A pseudospin-7/2 Bose gas with collision energies 2, 0, 0, 5: bounds for all particle numbers

N bosons share the 8 states of a pseudospin f = 7/2, such as the lowest Landau level of a sphere with 7 vortices. With n_F the number of pairs of total spin F = 1, 3, 5, 7,
H = 2 n₁ + 5 n₇.
Bound the ground-state energy E_N for every N, and the energy per pair e = lim 2E_N/N².

Bounds are rounded outwards (lower ones down, upper ones up).

The energy per pair is linear in the fractions x_F of pairs with each F, and any condensate bounds it from above. In one Zeeman state the x_F are squared Clebsch–Gordan coefficients, and the energies are about 5 for |7/2⟩, 2.692 for |5/2⟩, 2.203 for |3/2⟩ and 2.421 for |1/2⟩. The lowest has x = (0, 10/33, 10/39, 63/143). Among all superpositions of two Zeeman states, the following have the two lowest interior minima. The state √p |7/2⟩ + √(1 − p) |−3/2⟩ has 5 p² + (315/143) (1 − p)² + (30/143) p(1 − p), which is 225/143 ≤ 1.574 at p = 3/10. The state √p |5/2⟩ + √(1 − p) |−5/2⟩ has (35/13) p² + (35/13) (1 − p)² + (2955/2002) p(1 − p), which is 13735/8008 ≤ 1.716 at p = 1/2. A search over all 8 amplitudes finds nothing below the best of these, so e ≤ 1.574, with x ≈ (0, 0.371, 0.314, 0.315).

For k = 1, …, 7, the rank-k multipole's square, N + 2 Σ R_k(F) n_F with the 6j symbol R_k(F) = 8{7/2 7/2 F; 7/2 7/2 k}, isn't negative. So G_k = Σ R_k(F) x_F ≥ −1/(N − 1), which tends to 0. Minimizing over the x_F under such conditions bounds e from below. Start from e ≥ 0 at x₃ = 1, and each time impose the violated one that gains most.
1. G₁ = (−59 x₁ − 39 x₃ − 3 x₅ + 49 x₇)/63 is −13/21 there. Imposing G₁ ≥ 0 gives e ≥ 0.288, at x₅ = 49/52 and x₇ = 3/52. In its place, G₄ (which was −0.44) would give no gain and G₅ (which was −0.013) would give no gain.
2. G₂ = (85 x₁ + 5 x₃ − 55 x₅ + 49 x₇)/105 is −7/15 there. Imposing G₂ ≥ 0 gives e ≥ 1.573, at x₃ = 49/132, x₅ = 49/156 and x₇ = 45/143.
All 7 now hold. As Σ x_F = 1,
2 x₁ + 5 x₇ = 225/143 + (1575/572) G₁ + (1575/572) G₂ + (111/143) x₁,
so for every N, (225/143) N(N − 1) − (1575/286) N ≤ 2E_N ≤ (225/143) N(N − 1).

The two sides meet: e = 225/143, against a mean of 9/4 over all pair states. So the condensate √(3/10) |7/2⟩ + √(7/10) |−3/2⟩ is a global minimum, and any other also has G₁ = G₂ = x₁ = 0. Unrounded, the best condensate has G₁ = 0, G₂ = 0, G₃ ≈ 0.21, G₄ = 0, G₅ ≈ 0.11, G₆ ≈ 0.23, G₇ ≈ 0.084.

At finite N, the bounds on E_N are:
N | ≥ (same certificate) | ≥ (linear program at this N) | ≤ (diagonalization) | ≤ (condensate)
6 | 7.0 | 7.0 | 12.1 | 23.7
8 | 22.0 | 22.0 | 27.3 | 44.1
9 | 31.8 | 31.8 | 38.8 | 56.7
12 | 70.8 | 70.8 | 78.4 | 103.9
16 | 144.7 | 144.7 | 156.5 | 188.9